Casimir bounds for Cu₁₀Ni as an 11-site fragment of the triangular lattice

Sites 1…9, 11 are Cu²⁺ (s = 1/2); site 10 is Ni²⁺ (s = 1). H = Σ J Sᵢ·Sⱼ over 17 bonds (model values, cm⁻¹):
J = 100 on 1–3, 1–4, 2–7, 2–8, 3–4, 4–5, 4–9, 5–6, 5–9, 6–7, 6–11, 7–8, 7–11
J = 60 on 5–10, 6–10, 9–10, 10–11
Bound E₀, the lowest of its 3072 energies, by splitting H into solvable pieces.

Bounds are rounded outwards (lower ones down, upper ones up). Gaps, the slack and its shares come from the printed numbers.

If H is a sum of pieces, E₀ is at least the sum of their lowest eigenvalues. S(A) sums the spins on the sites A, so S(A)² = Σ s(s+1) + 2Σ Sᵢ·Sⱼ. Two such spins of sizes a and b, coupled to c (written a ⊗ b → c), have S(A)·S(B) = [c(c+1) − a(a+1) − b(b+1)]/2. Images are under the 8 symmetries generated by (2 8) and (1 2)(3 8)(4 7)(5 6)(9 11).

Minimizing each bond, E₀ ≥ −13×100×(1/2)×(1/2 + 1) − 4×60×(1/2)×(1 + 1) = −1215. That would need S₄·S(1,3,5,9) = −4×0.75 = −3, below its minimum −1.5.

A star is a site with some of its neighbours. A linear program shares the couplings among stars:
  50 S₄·S(1,3,5,9) ≥ −50×(1/2)×(2 + 1) = −75; likewise S₇·S(2,6,8,11)
  50 S₅·S(4,6,9,10) ≥ −50×(1/2)×(5/2 + 1) = −87.5; likewise S₆·S(5,7,10,11)
  10 S₁₀·S(5,6,9,11) ≥ −10×1×(2 + 1) = −30
  50 S₉·S(4,5,10) ≥ −50×(1/2)×(2 + 1) = −75; likewise S₁₁·S(6,7,10)
  50 S₁·S(3,4) ≥ −50×(1/2)×(1 + 1) = −50; likewise S₂·S(7,8), S₃·S(1,4) and S₈·S(2,7)
Pairs in several pieces get their full J: 2×50 = 100 on 1–3, 1–4, 4–5, 4–9, 5–6, 5–9; 50 + 10 = 60 on 5–10, 9–10 (and pairs equivalent by symmetry). So E₀ ≥ −2×75 − 2×87.5 − 30 − 2×75 − 4×50 = −705. No weights do better: ⟨Sᵢ·Sⱼ⟩ = −0.5 on 1–3, 1–4, 2–7, 2–8, 3–4, 5–9, 6–11, 7–8; −0.25 on 4–5, 4–9, 5–6, 6–7, 7–11; −0.75 on 5–10, 6–10, 9–10, 10–11 obeys all such inequalities at this energy. But it makes S(1,3,4)² = 2.25 + 2×(−3×0.5) = −0.75, below its minimum 0.75.

Adding triangles:
  50 S(1,3,4)² ≥ 50×(1/2)×(3/2) = 37.5; likewise S(2,7,8)²
  50 S(4,5,9)² ≥ 50×(1/2)×(3/2) = 37.5; likewise S(6,7,11)²
  40 S₅·S(6,10) ≥ −40×(1/2)×(3/2 + 1) = −50; likewise S₆·S(5,10)
  10 S(5,6,10)² ≥ 0
  60 S₁₀·S(9,11) ≥ −60×1×(1 + 1) = −120
Pairs in several pieces get their full J: 2×40 + 20 = 100 on 5–6; 40 + 20 = 60 on 5–10 (and pairs equivalent by symmetry). Subtract the squares' s(s+1) terms, 620×0.75 + 10×2 = 485. So E₀ ≥ 2×37.5 + 2×37.5 − 2×50 − 120 − 485 = −555. Bicliques such as S(4,10)·S(5,9) gain nothing.

S(A)², S(B)² and S(A)·S(B) commute, so mixed pieces are solvable too, bonded or not:
  24 S(5,6)·S(4,7,10) + 36 S(5,6)² is least at 1 ⊗ 2 → 1: 24×(−3) + 36×2 = 0
  28 S₁₀·S(5,6,9,11) + 7 S(5,6,9,11)² is least at 1 ⊗ 2 → 1: 28×(−3) + 7×6 = −42
  −14 S(5,6)·S(9,11) + 7 S(5,6)² − 7 S(9,11)² is least at 1 ⊗ 1 → 2: −14×1 + 7×2 − 7×2 = −14
  32 S₉·S(4,5,10) + 4 S(4,5,10)² is least at 1/2 ⊗ 2 → 3/2: 32×(−1.5) + 4×6 = −24 [2 images]
  50 S(1,3,4)² ≥ 50×(1/2)×(3/2) = 37.5; likewise S(2,7,8)²
  34 S(4,5,9)² ≥ 34×(1/2)×(3/2) = 25.5; likewise S(6,7,11)²
  −24 S₄·S₆ ≥ −24×(1/2)×(1/2) = −6; likewise S₅·S₇
  −8 S₄·S₁₀ ≥ −8×(1/2)×1 = −4; likewise S₇·S₁₀
Pairs in several pieces get their full J: 68 + 24 + 8 = 100 on 4–5; 24 − 24 = 0 on 4–6; 68 + 32 = 100 on 4–9; 8 − 8 = 0 on 4–10; 72 + 2×14 = 100 on 5–6; 68 + 32 + 14 − 14 = 100 on 5–9; 28 + 24 + 8 = 60 on 5–10; 14 − 14 = 0 on 5–11, 9–11; 32 + 28 = 60 on 9–10 (and pairs equivalent by symmetry). Subtract the squares' s(s+1) terms, 620×0.75 + 8×2 = 481. So E₀ ≥ −42 − 14 − 2×24 + 2×37.5 + 2×25.5 − 2×6 − 2×4 − 481 = −479.

Any state's mean energy bounds E₀ from above. A collinear state with 4, 7, 10 down frustrates 1–3, 2–8, 5–6, 5–9, 6–11 and gives −4×30 − 8×25 + 5×25 = −195. In a coupled state Sᵢ acts as gᵢS(A) (projection theorem), with g = 1 at first. Joining A to B adds the energy K times the product S(A)·S(B), where K = Σ J gᵢgⱼ over the bonds between them:
  Align S(5,9) to 1: g = 1/2, inner bonds 100×0.25 = 25.
  Align S(6,11) to 1: g = 1/2, inner bonds 100×0.25 = 25.
  S₂ with S₈, 1/2 ⊗ 1/2 → 0: product (0 − 0.75 − 0.75)/2 = −0.75, K = 100, energy −75.
  S(6,11) with S₇, 1 ⊗ 1/2 → 1/2: product (0.75 − 2 − 0.75)/2 = −1, K = 2×100×(1/2) = 100, energy −100; g scales by (2 − 1)/0.75 = 4/3 and −1/3.
  S(6,7,11) with S₁₀, 1/2 ⊗ 1 → 1/2: product (0.75 − 0.75 − 2)/2 = −1, K = 2×60×(2/3) = 80, energy −80; g scales by (0.75 − 1)/0.75 = −1/3 and 4/3.
  S₄ with S(6,7,10,11), 1/2 ⊗ 1/2 → 1: product (2 − 0.75 − 0.75)/2 = 0.25, K = 0, energy 0; g scales by 1/2 and 1/2.
  S₁ with S₃, 1/2 ⊗ 1/2 → 0: product (0 − 0.75 − 0.75)/2 = −0.75, K = 100, energy −75.
  S(4,6,7,10,11) with S(5,9), 1 ⊗ 1 → 0: product (0 − 2 − 2)/2 = −2, K = 2×100×(1/2)×(1/2) + 100×(−1/9)×(1/2) + 2×60×(1/2)×(2/3) = 760/9, energy −1520/9.
So E₀ ≤ 2×25 − 2×75 − 100 − 80 − 1520/9 = −4040/9, with S = 0.

method | certified E₀ | relative gap to −457.21
17 bonds | ≥ −1215.00 | 166%
+ 67 stars | ≥ −705.00 | 54%
+ 7 triangles | ≥ −555.00 | 21%
+ 4 bicliques | ≥ −555.00 | 21%
13 pieces as above | ≥ −479.00 | 4.8%
SDP, ⟨O†O⟩ ≥ 0 for O linear in the spins (21 moments, <0.1 s) | ≥ −683.09 | 49%
SDP, O quadratic (294 moments, 0.2 s) | ≥ −457.80 | 0.13%
collinear | ≤ −195.00 | 57%
coupled | ≤ −448.88 | 1.8%
diagonalization (blocks ≤ 207, <0.1 s) | −457.22 to −457.21 | 0

Uncertified ⟨Sᵢ·Sⱼ⟩, averaged over images, in the ground state (coupled state in brackets): −0.750 (−0.750) on 1–3, 0.000 (0.000) on 1–4, −0.610 (−0.500) on 4–5, −0.318 (−0.500) on 4–9, −0.048 (0.111) on 5–6, 0.202 (0.250) on 5–9, −0.458 (−0.667) on 5–10, −0.853 (−0.667) on 9–10. The last split's slack, −457.21 + 479 = 21.79, divides among its pieces by how far their means in that state (from unrounded correlations) exceed their minima:
piece | mean | minimum | share with images
−24 S₄·S₆ | −0.93 | −6 | 47%
34 S(4,5,9)² | 27.14 | 25.5 | 15%
−8 S₄·S₁₀ | −2.5 | −4 | 14%
32 S₉·S(4,5,10) + 4 S(4,5,10)² | −23.04 | −24 | 9%
−14 S(5,6)·S(9,11) + 7 S(5,6)² − 7 S(9,11)² | −12.85 | −14 | 5%
24 S(5,6)·S(4,7,10) + 36 S(5,6)² | 1.1 | 0 | 5%
28 S₁₀·S(5,6,9,11) + 7 S(5,6,9,11)² | −40.9 | −42 | 5%
50 S(1,3,4)² | 37.5 | 37.5 | 0%

Diagonalization finds S = 0 for the ground state. It puts other total spins, led by 1, above −429.18, so at least 28.03 cm⁻¹ higher.